Bounds on the charge dispersion of a superconducting island with Josephson energy −5 cos φ − 8 cos 3φ + 30 cos 6φ

A superconducting island has H = 4(n − g)² + V in units of its charging energy e²/2C, with V = −5 cos φ − 8 cos 3φ + 30 cos 6φ. The phase φ has period 2π, and n = −i d/dφ counts Cooper pairs, with no cut-off. The offset charge is g. Bound the charge dispersion, Δ, which is the ground energy at g = ½ minus that at g = 0.

Bounds, including derived ones, are rounded outwards (lower ones down, upper ones up). The relative width of Δ's interval comes from the printed numbers.

Gauging g away makes ψ periodic at g = 0 and antiperiodic at g = ½. Let E₀ be the lowest periodic level, and E₊ and E₋ the lowest even and odd antiperiodic ones, so that Δ = min(E₊, E₋) − E₀. In z = cos φ, V = 960z⁶ − 1440z⁴ − 32z³ + 540z² + 19z − 30. Each of these states has the sign of a known function G, so μₜ = ∫zᵗ Gψ dφ are moments of a positive measure (Handy and Bessis). Write (H − E)Gh = GR, with primes for d/dz. Then ∫GRψ = 0 for h = zᵗ is their recursion, and their Hankel minors are nonnegative.
For E₀, with G = 1 and μ₀ = 1:
  R = (4z² − 4)h″ + 4zh′ + (960z⁶ − 1440z⁴ − 32z³ + 540z² + 19z − 30 − E)h
  960μₜ₊₆ − 1440μₜ₊₄ − 32μₜ₊₃ + 540μₜ₊₂ + 19μₜ₊₁ + [2(2t² − 15) − E]μₜ − 4t(t − 1)μₜ₋₂ = 0
  μ₆ = (30 + E − 19μ₁ − 540μ₂ + 32μ₃ + 1440μ₄)/960
  μ₇ = (26μ₁ + Eμ₁ − 19μ₂ − 540μ₃ + 32μ₄ + 1440μ₅)/960
  μ₈ = (106 + 3E − 57μ₁ − 1592μ₂ + 2Eμ₂ + 58μ₃ + 3240μ₄ + 64μ₅)/1920
  μ₄μ₆ − μ₅² = (30μ₄ + Eμ₄ − 19μ₁μ₄ − 540μ₂μ₄ + 32μ₃μ₄ + 1440μ₄² − 960μ₅²)/960 ≥ 0
For E₊, with G = cos(φ/2) and μ₀ = 1:
  R = (4z² − 4)h″ + (8z − 4)h′ + (960z⁶ − 1440z⁴ − 32z³ + 540z² + 19z − 29 − E)h
  960μₜ₊₆ − 1440μₜ₊₄ − 32μₜ₊₃ + 540μₜ₊₂ + 19μₜ₊₁ + [(4t² + 4t − 29) − E]μₜ − 4tμₜ₋₁ − 4t(t − 1)μₜ₋₂ = 0
  μ₆ = (29 + E − 19μ₁ − 540μ₂ + 32μ₃ + 1440μ₄)/960
  μ₇ = (4 + 21μ₁ + Eμ₁ − 19μ₂ − 540μ₃ + 32μ₄ + 1440μ₅)/960
  μ₈ = (103 + 3E − 41μ₁ − 1610μ₂ + 2Eμ₂ + 58μ₃ + 3240μ₄ + 64μ₅)/1920
  μ₄μ₆ − μ₅² = (29μ₄ + Eμ₄ − 19μ₁μ₄ − 540μ₂μ₄ + 32μ₃μ₄ + 1440μ₄² − 960μ₅²)/960 ≥ 0
For E₋, with G = sin(φ/2) and μ₀ = 1:
  R = (4z² − 4)h″ + (8z + 4)h′ + (960z⁶ − 1440z⁴ − 32z³ + 540z² + 19z − 29 − E)h
  960μₜ₊₆ − 1440μₜ₊₄ − 32μₜ₊₃ + 540μₜ₊₂ + 19μₜ₊₁ + [(4t² + 4t − 29) − E]μₜ + 4tμₜ₋₁ − 4t(t − 1)μₜ₋₂ = 0
  μ₆ = (29 + E − 19μ₁ − 540μ₂ + 32μ₃ + 1440μ₄)/960
  μ₇ = (−4 + 21μ₁ + Eμ₁ − 19μ₂ − 540μ₃ + 32μ₄ + 1440μ₅)/960
  μ₈ = (103 + 3E − 73μ₁ − 1610μ₂ + 2Eμ₂ + 58μ₃ + 3240μ₄ + 64μ₅)/1920
  μ₄μ₆ − μ₅² = (29μ₄ + Eμ₄ − 19μ₁μ₄ − 540μ₂μ₄ + 32μ₃μ₄ + 1440μ₄² − 960μ₅²)/960 ≥ 0

An h with R > 0 contradicts this, and so excludes E. For G = 1 and E = −2.3,
  h = z⁸ + 1.6z⁷ − z⁶ − 2.1z⁵ − 0.2z⁴ + 0.4z³ + 0.02z² − 0.2z − 0.046
  h′ = 8z⁷ + 11.2z⁶ − 6z⁵ − 10.5z⁴ − 0.8z³ + 1.2z² + 0.04z − 0.2
  h″ = 56z⁶ + 67.2z⁵ − 30z⁴ − 42z³ − 2.4z² + 2.4z + 0.04
  R = 960z¹⁴ + 1536z¹³ − 2400z¹² − 4352z¹¹ + 1736.8z¹⁰ + 4323z⁹ + 93.1z⁸ − 1645.32z⁷ − 573.96z⁶ + 78.93z⁵ + 203.78z⁴ + 65.172z³ − 19.274z² − 5.734z + 1.1142
R is positive for −1 < z < 1, with minimum 0.014 at z ≈ 0.202. Here h changes sign at z ≈ −0.250. Kept only where h < 0, so that hR < 0, the test function is a trial state of energy below E, so E₀ < −2.3.
For G = cos(φ/2) and E = −10,
  h = −z⁸ − 20z⁷ − 40z⁶ + 20z⁵ + 70z⁴ − 2z³ − 26z² − z + 9.8
  h′ = −8z⁷ − 140z⁶ − 240z⁵ + 100z⁴ + 280z³ − 6z² − 52z − 1
  h″ = −56z⁶ − 840z⁵ − 1200z⁴ + 400z³ + 840z² − 12z − 52
  R = −960z¹⁴ − 19200z¹³ − 36960z¹² + 48032z¹¹ + 124900z¹⁰ − 40259z⁹ − 148649z⁸ + 5652z⁷ + 79916z⁶ + 8862z⁵ − 19488z⁴ − 4125.6z³ + 1807z² + 453.2z + 25.8
R is positive for −1 < z < 1, with minimum 0.43 at z ≈ −0.112. As h > 0 too, the local energy E + R/h exceeds E, and E₊ > −10 (Barta).
The table has the best bounds found as more moments are used, each with an exactly checked h. Diagonalization guides the search for E.

moments up to | E₀ | E₊ | E₋ | Δ | seconds
z⁶ | [−34.8, 43.1] | [−33.8, 44.2] | [−33.9, 44.1] | ≤ 78.9 | 0.2
z⁸ | [−32.5, 35.5] | [−32.5, 33.9] | [−28.0, 31.3] | ≤ 63.8 | 0.2
z¹⁰ | [−32.4, 25.2] | [−29.7, 25.0] | [−26.7, 30.9] | ≤ 57.4 | 0.2
z¹² | [−10.8, 4.0] | [−10.0, 0.2] | [−5.6, 5.5] | ≤ 11 | 0.2
z¹⁶ | [−9.0, −3.1] | [−8.6, −3.4] | [−3.7, 2.1] | ≤ 5.6 | 0.3
z²⁰ | [−6.21, −5.99] | [−6.15, −5.97] | [−0.93, −0.73] | ≤ 0.24 | 0.4
z²⁴ | [−6.116, −6.082] | [−6.068, −6.052] | [−0.832, −0.817] | [0.014, 0.064] | 0.7
z²⁸ | [−6.1000, −6.0981] | [−6.0602, −6.0586] | [−0.8255, −0.8237] | [0.0379, 0.0414] | 0.8
z³² | [−6.099069, −6.099044] | [−6.059408, −6.059393] | [−0.824629, −0.824612] | [0.039636, 0.039676] | 1

The last interval for Δ has a width of 0.0010 times its midpoint. At g = ½ the ground state is even about φ = 0 in this gauge, and the first excitation energy lies in [5.234764, 5.234796].

The same method gives Δ as the capacitance is scaled, with V and the unit of energy kept.

factor | Δ
0.5 | [0.45478, 0.45525]
1 | [0.039636, 0.039676]
2 | [0.0005770, 0.0005788]
3 | [0.0000091, 0.0000168]